Lower bounds from spin-reflection positivity for a seven-site cluster with 10 bonds in the Hubbard model

The seven sites have one orbital each, and the 10 bonds are 1–2–…–7, 1–6, 2–5, 2–7 and 3–6. The Hamiltonian is H = −t Σ hᵢⱼ + U Σ nᵢ↑nᵢ↓, where hᵢⱼ = Σσ (c†ᵢσ cⱼσ + h.c.) hops along a bond. Here t = 1 and U = 6, so energies are in units of t.

E(M) is the lowest energy of this finite lattice model with seven electrons and Sᶻ = M, that is, with total spin at least M. We certify these energies and the spin gap.

Bounds are rounded outwards (lower ones down, upper ones up), unless marked ≈. Differences and percentages come from the printed numbers, and errors marked < are rounded up.

Sites 1, 3, 5 and 7 form one sublattice, against three in the other, and we start from half the difference, M = 1/2. Exchange particles and holes for the down spins, with a sign on one sublattice. A state becomes a 35×35 matrix W, indexed by the occupations a of four up electrons and b of four down holes. H acts as L(W) = TW + WT + D∘W, where T is the spinless hopping, ∘ multiplies entries, and D(a, b) = 24 − 6a·b. The cross term is minus a Gram matrix.

Replacing a Hermitian W by |W| can't raise that term and changes no other, so some lowest state has W₀ ⪰ 0 (Lieb). If W ≻ 0 and L(W) ⪰ eW, then E(1/2) tr(W₀W) = tr(W₀L(W)) ≥ e tr(W₀W). This matrix form of Barta's bound needs only 35×35 factorizations for 1,225 amplitudes. The one-electron levels are ±3.020, ±0.936 and 0 (three times). W = 1 has L(W) = 2T, so the lowest four give e ≈ 2×(−3.956) = −7.912. The best determinant found gives −2.92261 and a converged Lanczos vector −3.35060. Errors below are measured from the latter, as shares of the correlation energy between the two, 0.42799.

The matrix exp(−βT) is a projected spin-density-wave state, and multiplying its entries by exp(−gD), a Gutzwiller factor, keeps it positive. With tr W² = 1 and δ = 10⁻⁷ added to the diagonal, the largest e and the Rayleigh quotient bracket E(1/2) (a dash is below −100):

β | g = 0 | g = 0.05 | g = 0.1 | g = 0.2 | g = 0.3
0.15 | [−5.2, −2.47] | [−5.8, −2.0] | [−6.3, −1.5] | [−7.0, −0.9] | [−7.4, −0.5]
0.3 | [−6.6, −3.12] | [−4.4, −2.96] | [−5.1, −2.56] | [−6.2, −1.6] | [−7.0, −0.9]
0.4 | [−17, −3.01] | [−4.4, −3.16] | [−4.6, −2.91] | [−5.9, −2.0] | [−6.7, −1.2]
0.7 | [–, −2.1] | [−12.5, −3.00] | [−4.18, −3.23] | [−5.2, −2.60] | [−6.3, −1.6]
1.5 | [–, −0.6] | [−24, −2.1] | [−8.9, −2.96] | [−5.4, −2.90] | [−6.0, −2.0]
3 | [–, 0.2] | [−29, −1.5] | [−12.1, −2.55] | [−6.6, −2.82] | [−6.3, −2.0]

The best lower bound here, at β = 0.7 and g = 0.1, errs by 194%, and the best upper bound, at the same point, by 28%. Lanczos vectors grown from W = 1 needn't be positive, so δ is tuned for their lower bounds.

steps | least eigenvalue of W | δ | E(1/2) ≥ | error | E(1/2) ≤ | error
4 | 0.03 | 0.03 | −4.02 | 156% | −3.193 | 37%
8 | 0.03 | 0.01 | −3.76 | 96% | −3.314 | 8.6%
12 | 0.02 | 0.01 | −3.74 | 91% | −3.339 | 2.7%
16 | 0.02 | 0.003 | −3.48 | 30% | −3.35007 | 0.12%
24 | 0.02 | 10⁻⁴ | −3.3548 | 0.98% | −3.35060 | <0.003%

After 61 Lanczos steps, W's eigenvalues begin 0.695, 0.314, 0.272, 0.241 and 0.199. With δ = 10⁻⁷ it proves −3.35061 ≤ E(1/2) ≤ −3.35060, in 0.02 s. Other sectors go the same way.

M | size of W | free electrons | E(M) ≥ | E(M) ≤ | E(M) − E(M − 1)
1/2 | 35 | −7.912 | −3.3507 | −3.3506 | –
3/2 | 21 | −7.912 | −2.9915 | −2.9914 | [0.3591, 0.3593]
5/2 | 7 | −6.040 | −2.2910 | −2.2909 | [0.7004, 0.7006]
7/2 | 1 | 0.000 | 0.0000 | 0.0000 | [2.2909, 2.2910]

So the ground state is a doublet, and the lowest state of higher spin is 0.3591 to 0.3593 above it, against 0.000 for free electrons.